Relaxation rate of a facilitated spin chain with additive rates

In equilibrium the sites of an infinite chain independently hold 0 or 1, with probabilities 1/3 and 2/3. Site i is redrawn at a rate equal to the number of the sets {i + 1, i + 3}, {i + 2, i + 3} and {i − 1, i + 1, i + 2} that hold only 1's. Bound the generator's gap Δ.

All bounds are rounded outwards (lower ones down, upper ones up). The percentage width comes from the printed bounds.

Minus the generator is H = Σhᵢ, where hᵢ = g(1 − average over site i), and the rate g depends on the context, which is written with a dot for that site. A site with 111 on its right is always mobile, so that string can spread to free any site, and only constants are invariant.

On 2 free sites (in parentheses) between fixed ones, the slowest blocks of H are
0(00,01,10,11)011 (and 2 more with this spectrum): [[2,−2,0,0], [−1,3,0,−2], [0,0,2,−2], [0,−1,−1,2]]/3, characteristic polynomial x(x − 1)(3x² − 6x + 2), eigenvalues 0, (3 − √3)/3, 1, (3 + √3)/3
0(00,01)101 (and 4 more with this spectrum): [[2,−2], [−1,1]]/3, eigenvalues 0, 1
0(00,01,10,11)110: [[2,0,−2,0], [0,4,0,−4], [−1,0,3,−2], [0,−2,−1,3]]/3, characteristic polynomial x(3x − 4)(3x² − 8x + 3), eigenvalues 0, (4 − √7)/3, 4/3, (4 + √7)/3
0(00,01,10,11)111: [[6,−4,−2,0], [−2,6,0,−4], [−1,0,7,−6], [0,−2,−3,5]]/3, characteristic polynomial x(9x³ − 72x² + 179x − 138), eigenvalues 0, 1.55, 2.51, 3.94
1(00,01,10,11)110: [[2,0,−2,0], [0,6,0,−6], [−1,0,3,−2], [0,−3,−1,4]]/3, characteristic polynomial x(9x³ − 45x² + 58x − 18), eigenvalues 0, 0.458, 1.38, 3.16

On 3 free sites, the slowest blocks of H are
0(000,001,010,011,100,101,110,111)101: [[2,−2,0,0,0,0,0,0], [−1,3,0,0,0,−2,0,0], [0,0,4,−2,0,0,−2,0], [0,0,−1,5,0,0,0,−4], [0,0,0,0,2,−2,0,0], [0,−1,0,0,−1,4,0,−2], [0,0,−1,0,0,0,3,−2], [0,0,0,−2,0,−1,−1,4]]/3, characteristic polynomial x(x − 1)(81x⁶ − 648x⁵ + 1989x⁴ − 2958x³ + 2196x² − 744x + 88), eigenvalues 0, 0.252, 0.486, 1, 1.19, …
1(000,001,010,011,100,101,110,111)011: [[2,−2,0,0,0,0,0,0], [−1,3,0,−2,0,0,0,0], [0,0,2,−2,0,0,0,0], [0,−1,−1,4,0,0,0,−2], [0,0,0,0,2,−2,0,0], [0,0,0,0,−1,3,0,−2], [0,0,0,0,0,0,2,−2], [0,0,0,−1,0,−1,−1,3]]/3, characteristic polynomial x(x − 1)(3x² − 6x + 2)(27x⁴ − 108x³ + 135x² − 60x + 8), eigenvalues 0, 0.238, (3 − √3)/3, 0.508, 1, …

Upper bounds. A test function Σₓe^(ikx)uₓ gives Δ ≤ f/S, its Dirichlet form over its variance, per site. Below, [w] is 1 where the string w occurs and 0 elsewhere. For u = [000000] at k = 0, f sums probability × rate × |change|² over one direction of each move that contributes: 00000(1→0)011 8/19683 × 1/3 × 4; 00000(1→0)101 8/19683 × 1/3 × 1; 00000(1→0)111 16/19683 × 2/3 × 1; 10000(1→0)011 16/19683 × 1/3 × 1. S is the Fourier sum of the covariances at all distances, and both come from unrounded values. The best few distinct bounds from each length of string, with k the best multiple of π/2 or π/3 for each u:
u | mean | covariance at distance 0, 1, … | k | S | f | Δ ≤
[0] | 1/3 | 2/9 | 0 | 2/9 | 64/243 | 32/27
[00] | 1/9 | 8/81, 2/81 | 0 | 4/27 | 88/729 | 22/27
[10] | 2/9 | 14/81, −4/81 | π | 22/81 | 200/729 | 100/99
[000] | 1/27 | 26/729, 8/729, 2/729 | 0 | 46/729 | 88/2187 | 44/69
[100] | 2/27 | 50/729, −4/729, −4/729 | π/2 | 58/729 | 16/243 | 24/29
[0000] | 1/81 | 80/6561, 26/6561, 8/6561, 2/6561 | 0 | 152/6561 | 88/6561 | 11/19
[00000] | 1/243 | 242/59049, 80/59049, 26/59049, 8/59049, … | 0 | 158/19683 | 88/19683 | 44/79
[000000] | 1/729 | 0.00137, 0.000455, 80/531441, 26/531441, … | 0 | 1444/531441 | 88/59049 | 198/361
Optimizing u on 2, 3, 7, 9 sites (2, 4, 64, 256 parameters, 0.4 s) gives Δ ≤ 0.790, 0.597, 0.335, 0.294 at k = 0.

Lower bounds. Let εₘ be the least nonzero level of m consecutive terms with the worst fixed boundary. Terms more than 3 apart commute, so their products are ≥ 0, and ‖h‖ ≤ 3. Squaring the block and adding its translates, as Knabe did, then gives Δ ≥ (mεₘ − 3² × 3)/(m − 3), which no length below makes positive. More flexibly, a semidefinite program makes Σᵢⱼhᵢhⱼ/(m − |i − j|) − γΣhᵢ/m + Y⊗1 − 1⊗Y ≥ 0 on the block, where Y acts on the excited states of m − 1 terms, within each class of strings that they connect. Over all translates Y cancels and only distant products are missing, so H² ≥ γH and Δ ≥ γ.
m | largest matrix | εₘ ≥ | that boundary | unknowns in Y | γ | seconds
4 | 16 | 0.1529 | 0…011 | 232 | fails (≈ −0.27) | 0.09
5 | 32 | 0.1539 | 0…011 | 1111 | fails (≈ −0.026) | 0.6
6 | 64 | 0.1120 | 0…011 | 4678 | 0.0839 | 20
7 | 128 | 0.1491 | 0…011 | – | not run | 0.1
8 | 256 | 0.1488 | 0…011 | – | not run | 0.4

What mattered at m = 6. Each version of that inequality is limited by a worst block state (uncertified), whose products at distance 0, 1, … add up to about the best γ, in units of its energy. With Y = 0 it has 46, 5, 5, 36, 4, 4% of its energy on successive terms, whereas Y forces equal shares.
version | % of its energy in the leading contexts | products by distance | γ
Y = 0 | 0·111: 35, 0·011: 19, 1·111: 19, 0·101: 13, the rest: 14 | 1.738, −0.176, −0.383, −1.652, 0.044, 0.033 | none
no products beyond distance 3 | 0·011: 23, 0·111: 20, 1·011: 16, 0·101: 14, the rest: 27 | 1.455, −0.271, −0.314, −1.008 | none
full | 0·011: 26, 0·111: 21, 0·101: 17, 1·011: 13, the rest: 23 | 1.4099, −0.2481, −0.2836, −0.9065, 0.0753, 0.0369 | 0.0839

So 0.0839 ≤ Δ ≤ 0.294, a width of 71% of the upper bound.